Extinction rate of a population with infection, one-way infection and coalescence

Each site of an infinite chain is empty (0) or holds a particle (1). Strings of adjacent sites change as follows:
1 → 0 at rate 1
10 → 11 and 01 → 11 at rate 0.5 each
10 → 11 at rate 1
11 → 10 and 11 → 01 at rate 1 each
Bound the gap α above the empty state: the supremum of the rates at which the mean particle number decays exponentially from every finite start.

Bounds are rounded outwards (lower ones down, upper ones up). The percentage width comes from the printed bounds.

Let [w] count the occurrences of a pattern w, with * for any site, and let a prime denote the expected rate of change. Empty sites can be eliminated, as in [10] = [1] − [11]. Then
[1]′ = [1] − 4[11]
[11]′ = 2[1] − 6[11] + 2[1*1] − 4[111]
[1*1]′ = 2[11] − 2[1*1] − 4[111] + 2[1**1] − 1.5[1*11] − 2.5[11*1]
[111]′ = 2[11] + 2[1*1] − 11[111] + 1.5[1*11] + 0.5[11*1] − 4[1111]

Lower bounds. These equations need not close. It is enough to find a combination F, at least a multiple of the particle number, with F′ ≤ −γF in every finite configuration; then α ≥ γ.
- F = [1] has F′ = [1] − 4[11]. On the configurations 1, 11, 101, 111, 1001, 1011, 1101, 1111, −F′/F is −1.00, 1.00, −1.00, 1.67, −1.00, 0.33, 0.33, 2.00. In general −F′ + F = 4[11] ≥ 0, which does not show decay.
- F = 2[1] − [11] = [1] + [01] has F′ = −2[11] − 2[1*1] + 4[111]. On the configurations 1, 11, 101, 111, 1001, 1011, 1101, 1111, −F′/F is 0, 0.67, 0.50, 0.50, 0, 0.80, 0.80, 0.40. In general −F′ = 2[011] + 2[101] ≥ 0, which does not show decay.
- F = 12[1] − 8[11] − 2[1*1] + 3[111] = 5[1] + 4[01] + 2[001] + [010] has F′ = −4[1] + 2[11] − 6[1*1] + 7[111] − 4[1**1] + 7.5[1*11] + 6.5[11*1] − 12[1111]. On the configurations 1, 11, 101, 111, 1001, 1011, 1101, 1111, −F′/F is 0.33, 0.38, 0.64, 0.33, 0.50, 0.48, 0.52, 0.38. In general −F′ − 0.33F = 0.015[1] + 0.025[01] + 0.66[101] + 2.5[0101] + 0.665[0110] + 4[1001] + 3.5[1010] + 1.335[1111] ≥ 0, so α ≥ 0.33.

Upper bounds. Ending the process once its particles span more than 3 sites only speeds the decay. The shapes 1, 11, 101, 111 then have the generator G = [[−3,2,0,0], [4,−6,0,2], [2,0,−6,2], [0,4,3,−9]]. The vector f = (54, 58, 37, 42) has −Gf = (46, 48, 30, 35) ≤ 0.852f, so α ≤ 0.852. Widths 2, 4, 6, 9, 12 with f optimized give 1.30, 0.651, 0.499, 0.434, 0.4174 (the last in 4 s).

An F with F′ ≥ −γF likewise gives α ≤ γ. Linear programs over the patterns up to each length, verified in integers, give:
length | α ≥ | α ≤ | seconds
1 | fails (≈ −1.0) | 3.00 | 0.2
2 | none | 1.23 | 0.2
3 | 0.346 | 0.744 | 0.2
4 | 0.395 | 0.559 | 0.2
5 | 0.4077 | 0.488 | 0.3
6 | 0.4104 | 0.455 | 0.4
8 | 0.4115 | 0.428 | 5

So 0.4115 ≤ α ≤ 0.4174, a width of 1.4% of the upper bound. Of the lengths tried, 3 is the first to prove exponential extinction.